Li₃He¹⁰⁺ as a chain with a short middle bond: a lower bound from the local energy, built term by term

An electron moves around these fixed nuclei, with positions (x, y, z) in bohr:
  1: charge 2 at (0, 0, −1.092)
  2: charge 3 at (0, 0, −0.442)
  3: charge 3 at (0, 0, 0.058)
  4: charge 3 at (0, 0, 0.708)
E is the ground-state energy. In atomic units, without the constant repulsion between the nuclei, H = −∇²/2 + V, where V is the sum over the nuclei of −(charge)/(distance from the nucleus). Write Δ for ∇².
A variational calculation with many Gaussians gives E ≈ −17.14 (computed). The task is to prove a lower bound without a basis set.

Terms that are alike share a coefficient, and are written as sums:
  Σ is over all the nuclei
  Σ_A is over nucleus 1
  Σ_B is over nucleus 2
  Σ_C is over nucleus 3
  Σ_D is over nucleus 4
  Σ_K is over the pair (2, 3), 0.50 apart
  Σ_M is over the pair (3, 4), 0.65 apart
Inside a sum, a is the electron's distance from the first nucleus and b from the second. So |∇a| = 1 and Δa = 2/a, and c = ∇a·∇b is the cosine of the angle between the directions to the two nuclei. Also r² = x² + y² + z².

The local energy of φ = exp(−S) is
  W = Hφ/φ = V + ΔS/2 − |∇S|²/2.
For any state ψ, integration by parts gives ⟨ψ|H − W|ψ⟩ = ∫|∇ψ − ψ∇φ/φ|²/2 ≥ 0, so E ≥ inf W (Barta's inequality). Here S must be finite inside the region. It may have cusps, but no kink across a surface, which would add a delta function to W. W is concave in the coefficients of S, so optimizing them is a convex problem with one constraint for each configuration, and only a few constraints are active. Adding a multiple of f to S changes W at the rate Δf/2 − ∇S·∇f. It can raise the best bound by at most its coefficient times the sum of these rates, weighted by the active constraints' Lagrange multipliers. Limits are for ε → 0⁺. Where W diverges, the constraint is that its leading coefficient is not negative, and the rates are those of that coefficient. The rates use the printed coefficients. Multipliers and optimized values are only computed. The multipliers add up to 1, apart from those where W diverges, and negligible ones are left out. “Proved” means that W ≥ the bound was verified for all configurations by interval arithmetic on boxes, with 1/r as a coordinate far away, and with each pole bounded through its coefficient. Proved bounds are rounded down, and the gaps and their percentages come from the bounds and E as printed.

Start with S = α Σ_A(a) + β Σ_B(a) + γ Σ_C(a) + δ Σ_D(a), a product of orbitals on all the nuclei. W's poles at the nuclei must not be negative, so α ≥ 2, β ≥ 3, γ ≥ 3 and δ ≥ 3. But far away all the ∇a are parallel, so |∇S|² tends to at least 121, and the best bound is only −121/2. S needs each cusp only near its own nucleus.

Each new term comes from a scan of simple ones, with additive constants sized from the variational calculation. Every candidate in turn is added, with all the coefficients roughly optimized, and one is picked by how close its bound comes to the computed E, with a penalty for a long formula. The other candidates shown are sampled afterwards, favouring those that gain, but leaving out any that beat it or nearly tie. Pairs of the candidates shown are tried too, though some may be skipped. A pair is kept only if it looks clearly better than those tried that include the term picked and have no tiny coefficient. The search also tries dropping a term that it added earlier, or changing any additive constant in it. These tries are reported only when they are adopted.

Round 1. About 330 candidates are tried for a term ηf, including these:
  f = ln(0.2 Σ_A(exp(−3a)) + Σ_B(exp(−3a)) + Σ_C(exp(−3a)) + Σ_D(exp(−3a))).
  f = Σ_K(b/(0.1 + a)), Δf = Σ_K(2/(b(0.1 + a)) − 2b/(a(0.1 + a)²) − 2c/(0.1 + a)² + 2b/(0.1 + a)³).
  f = Σ_K((a − b)³), Δf = Σ_K(−6a²/b + 30a + 6b²/a − 30b − 12ac + 12bc).
  f = Σ_C(ln(0.3 + a²)), Δf = Σ_C(6/(0.3 + a²) − 4a²/(0.3 + a²)²).
  f = 1/Σ(a), for which, with m for the sum, ∇m = Σ((1)∇a), Δm = Σ(2/a) and Δf = 2|∇m|²/m³ − Δm/m².
  f = Σ_C(1/(0.3 + a²)), Δf = Σ_C(8a²/(0.3 + a²)³ − 6/(0.3 + a²)²).
  f = Σ_M(ln(0.3 + (a − b)²)), Δf = Σ_M(4(a − b)/(a(0.3 + (a − b)²)) − 4(a − b)/(b(0.3 + (a − b)²)) + 4(1 − c)/(0.3 + (a − b)²) + 8(a − b)²(c − 1)/(0.3 + (a − b)²)²).
With all the coefficients optimized again:
  f | best η | bound
  ln(0.2 Σ_A(exp(−3a)) + Σ_B(exp(−3a)) + Σ_C(exp(−3a)) + Σ_D(exp(−3a))) | −1.1 | −17.6
  Σ_K(b/(0.1 + a)) | −0.32 | −34.3
  Σ_K((a − b)³) | no gain (meaning under about 1% of what is left to gain)
  Σ_C(ln(0.3 + a²)) | no gain
  1/Σ(a) | −28 | −25.8
  Σ_C(1/(0.3 + a²)) | no gain
  Σ_M(ln(0.3 + (a − b)²)) | −0.93 | −36.8
Keep ln(0.2 Σ_A(exp(−3a)) + Σ_B(exp(−3a)) + Σ_C(exp(−3a)) + Σ_D(exp(−3a))), so that S = α Σ_A(a) + β Σ_B(a) + γ Σ_C(a) + δ Σ_D(a) + η ln(0.2 Σ_A(exp(−3a)) + Σ_B(exp(−3a)) + Σ_C(exp(−3a)) + Σ_D(exp(−3a))).
With η = −1.1, δ = 0.5, γ = 0.64, β = 0.46 and α = 0.4, E ≥ −17.66 is proved, which leaves a gap of 0.52 to the computed E.

Round 2. About 310 candidates are tried for a term ζf, including these:
  f = Σ_C(√(0.3 + a²)), Δf = Σ_C(3/√(0.3 + a²) − a²/((0.3 + a²)√(0.3 + a²))).
  f = z/(0.1 + r²), Δf = 8r²z/(0.1 + r²)³ − 10z/(0.1 + r²)².
  f = z/(0.3 + r²), Δf = 8r²z/(0.3 + r²)³ − 10z/(0.3 + r²)².
  f = Σ_M((a − b)³), Δf = Σ_M(−6a²/b + 30a + 6b²/a − 30b − 12ac + 12bc).
With all the coefficients optimized again:
  f | best ζ | bound
  Σ_C(√(0.3 + a²)) | 1.0 | −17.45
  z/(0.1 + r²) | −0.012 | −17.60
  z/(0.3 + r²) | −0.034 | −17.60
  Σ_M((a − b)³) | −0.24 | −17.44
Keep Σ_M((a − b)³), so that S = α Σ_A(a) + β Σ_B(a) + γ Σ_C(a) + δ Σ_D(a) + η ln(0.2 Σ_A(exp(−3a)) + Σ_B(exp(−3a)) + Σ_C(exp(−3a)) + Σ_D(exp(−3a))) + ζ Σ_M((a − b)³).
With ζ = −0.23, η = −1.12, δ = 0.17, γ = 0.843, β = 0.4 and α = 0.372, E ≥ −17.46 is proved, which leaves a gap of 0.32.
At the optimum, the active constraints are:
  (1) (0.34, 0, 0.16), 0.35 from nucleus 3: multiplier 0.55
  (2) (0.254, 0, −0.152), 0.33 from nucleus 3: multiplier 0.36
  (3) (0, 0, −0.545), 0.10 from nucleus 2: multiplier 0.09
  (4) (ε, 0, 0.058), on nucleus 3: εW → γ − 2.19η + 1.27ζ − 3 (to three digits), multiplier 0.7

Round 3. About 310 candidates are tried for a term κf, including these:
  f = Σ_C(√(0.3 + a²)).
  f = z/√(0.3 + r²), Δf = 3r²z/((0.3 + r²)²√(0.3 + r²)) − 5z/((0.3 + r²)√(0.3 + r²)).
  f = Σ_C(√(0.1 + a²)), Δf = Σ_C(3/√(0.1 + a²) − a²/((0.1 + a²)√(0.1 + a²))).
  f = Σ_M((a − b)⁴), Δf = Σ_M(8(a − b)³/a − 8(a − b)³/b + 24(1 − c)(a − b)²).
With all the coefficients optimized again:
  f | rates at (1), (2), (3), (4) | weighted sum | best κ | bound
  Σ_C(√(0.3 + a²)) | −0.054, 0.74, −1.6, 0 | 0.093 | 0.78 | −17.37
  z/√(0.3 + r²) | −2.2, 1.4, 4.8, 0 | −0.27 | −0.11 | −17.42
  Σ_C(√(0.1 + a²)) | −0.35, 0.76, −2.0, 0 | −0.099 | −0.11 | −17.43
  Σ_M((a − b)⁴) | 0.91, 0.32, −0.95, −1.1 | −0.24 | −0.40 | −17.38
Keep Σ_C(√(0.3 + a²)), so that S = α Σ_A(a) + β Σ_B(a) + γ Σ_C(a) + δ Σ_D(a) + η ln(0.2 Σ_A(exp(−3a)) + Σ_B(exp(−3a)) + Σ_C(exp(−3a)) + Σ_D(exp(−3a))) + ζ Σ_M((a − b)³) + κ Σ_C(√(0.3 + a²)).
With κ = 0.8, ζ = −0.1, η = −1.24, δ = −0.08, γ = 0.415, β = 0.11 and α = 0.29, E ≥ −17.38 is proved, which leaves a gap of 0.24.
At the optimum, the active constraints are:
  (1) (0.41, 0, 0.11), 0.41 from nucleus 3: multiplier 0.49
  (2) (0.219, 0, −0.204), 0.32 from nucleus 2: multiplier 0.31
  (3) (0, 0, 0.25), 0.19 from nucleus 3: multiplier 0.09
  (4) (0, 0, −0.53), 0.088 from nucleus 2: multiplier 0.06
  (5) (0.18, 0, −0.6), 0.24 from nucleus 2: multiplier 0.05
  (6) (ε, 0, 0.058), on nucleus 3: εW → γ − 2.19η + 1.27ζ − 3 (to three digits), multiplier 0.62

Round 4. About 310 candidates are tried for a term νf, including these:
  f = √(0.1 + r²), Δf = 3/√(0.1 + r²) − r²/((0.1 + r²)√(0.1 + r²)).
  f = ln(Σ(1/(0.2 + a)²)), for which, with m for the sum, ∇m = Σ((−2/(0.2 + a)³)∇a), Δm = Σ(6/(0.2 + a)⁴ − 4/(a(0.2 + a)³)) and Δf = Δm/m − |∇m|²/m².
  f = ln(1.5 Σ_A(exp(−6a)) + Σ_B(exp(−6a)) + Σ_C(exp(−6a)) + Σ_D(exp(−6a))).
  f = Σ_M((a − b)⁴).
  f = Σ_B(a²/(1 + a)), Δf = Σ_B(6/(1 + a) − 6a/(1 + a)² + 2a²/(1 + a)³).
  f = Σ_M(ln(a² + b²)), Δf = Σ_M(12/(a² + b²) − 4a²/(a² + b²)² − 4b²/(a² + b²)² − 8abc/(a² + b²)²).
With all the coefficients optimized again:
  f | rates at (1), (2), (3), (4), (5), (6) | weighted sum | best ν | bound
  √(0.1 + r²) | −1.0, 1.2, 1.5, −1.8, −1.8, 0 | −0.18 | −0.30 | −17.336
  ln(Σ(1/(0.2 + a)²)) | 6.8, 3.4, −0.19, −24, 5.4, −8.6 | −2.1 | −0.016 | −17.351
  ln(1.5 Σ_A(exp(−6a)) + Σ_B(exp(−6a)) + Σ_C(exp(−6a)) + Σ_D(exp(−6a))) | 12.5, 4.07, −6.09, −34.8, 3.88, −5.60 | 1.5 | 0.018 | −17.356
  Σ_M((a − b)⁴) | 0.81, −0.19, 1.9, −0.98, −0.42, −1.1 | −0.25 | −0.31 | −17.319
  Σ_B(a²/(1 + a)) | −0.831, 1.04, −0.703, 1.89, 0.562, 0 | −0.0066 | no gain
  Σ_M(ln(a² + b²)) | −3.40, −0.707, 28.1, −6.83, −5.27, 0 | −0.029 | no gain
Keep Σ_M((a − b)⁴), so that S = α Σ_A(a) + β Σ_B(a) + γ Σ_C(a) + δ Σ_D(a) + η ln(0.2 Σ_A(exp(−3a)) + Σ_B(exp(−3a)) + Σ_C(exp(−3a)) + Σ_D(exp(−3a))) + ζ Σ_M((a − b)³) + κ Σ_C(√(0.3 + a²)) + ν Σ_M((a − b)⁴).
With ν = −0.3, κ = 0.9, ζ = −0.42, η = −1.24, δ = −0.25, γ = 0.495, β = 0.104 and α = 0.284, E ≥ −17.323 is proved, which leaves a gap of 0.18.
At the optimum, the active constraints are:
  (1) (0.33, 0, −0.23), 0.39 from nucleus 2: multiplier 0.72
  (2) (0.34, 0, 0.27), 0.40 from nucleus 3: multiplier 0.1
  (3) (0.12, 0, 0.32), 0.29 from nucleus 3: multiplier 0.1
  (4) (0.24, 0, −0.62), 0.30 from nucleus 2: multiplier 0.03
  (5) (0, 0, −0.48), 0.038 from nucleus 2: multiplier 0.03
  (6) (0, 0, 0.08), 0.022 from nucleus 3: multiplier 0.02

Round 5. About 300 candidates are tried for a term τf, including these:
  f = Σ_A(1/(0.3 + a²)), Δf = Σ_A(8a²/(0.3 + a²)³ − 6/(0.3 + a²)²).
  f = Σ_M(a/(0.3 + b)), Δf = Σ_M(2/(a(0.3 + b)) − 2a/(b(0.3 + b)²) − 2c/(0.3 + b)² + 2a/(0.3 + b)³).
  f = Σ_K((a − b)²), Δf = Σ_K(12 − 4a/b − 4b/a − 4c).
  f = Σ_M(a/(a + b)), Δf = Σ_M(2/(a(a + b)) − 2(2 + c)/(a + b)² − 2a/(b(a + b)²) + 4a(1 + c)/(a + b)³).
One more from the sample is left out, because its weighted sum of rates is unreliable.
With all the coefficients optimized again:
  f | rates at (1), (2), (3), (4), (5), (6) | weighted sum | best τ | bound
  Σ_A(1/(0.3 + a²)) | 1.2, 1.4, 1.4, −6.8, −13, 3.1 | 0.61 | 0.0069 | −17.317
  Σ_M(a/(0.3 + b)) | −0.74, −1.6, 0.83, −0.91, −1.0, 46 | 0.25 | 0.11 | −17.309
  Σ_K((a − b)²) | 1.4, −0.015, −1.8, −0.94, −24, −44 | −0.80 | −0.14 | −17.255
  Σ_M(a/(a + b)) | −0.59, −1.4, −2.0, −0.43, −0.58, 62 | 0.44 | 0.19 | −17.279
Keep Σ_K((a − b)²), so that S = α Σ_A(a) + β Σ_B(a) + γ Σ_C(a) + δ Σ_D(a) + η ln(0.2 Σ_A(exp(−3a)) + Σ_B(exp(−3a)) + Σ_C(exp(−3a)) + Σ_D(exp(−3a))) + ζ Σ_M((a − b)³) + κ Σ_C(√(0.3 + a²)) + ν Σ_M((a − b)⁴) + τ Σ_K((a − b)²).
With τ = −0.14, ν = −0.3, κ = 1.08, ζ = −0.35, η = −1.13, δ = −0.24, γ = 0.533, β = 0.219 and α = 0.29, E ≥ −17.261 is proved, which leaves a gap of 0.12.

In all, S = 0.29 Σ_A(a) + 0.219 Σ_B(a) + 0.533 Σ_C(a) − 0.24 Σ_D(a) − 1.13 ln(0.2 Σ_A(exp(−3a)) + Σ_B(exp(−3a)) + Σ_C(exp(−3a)) + Σ_D(exp(−3a))) − 0.35 Σ_M((a − b)³) + 1.08 Σ_C(√(0.3 + a²)) − 0.3 Σ_M((a − b)⁴) − 0.14 Σ_K((a − b)²)
gives E ≥ −17.261. The gap is 0.71% of the binding energy, −E.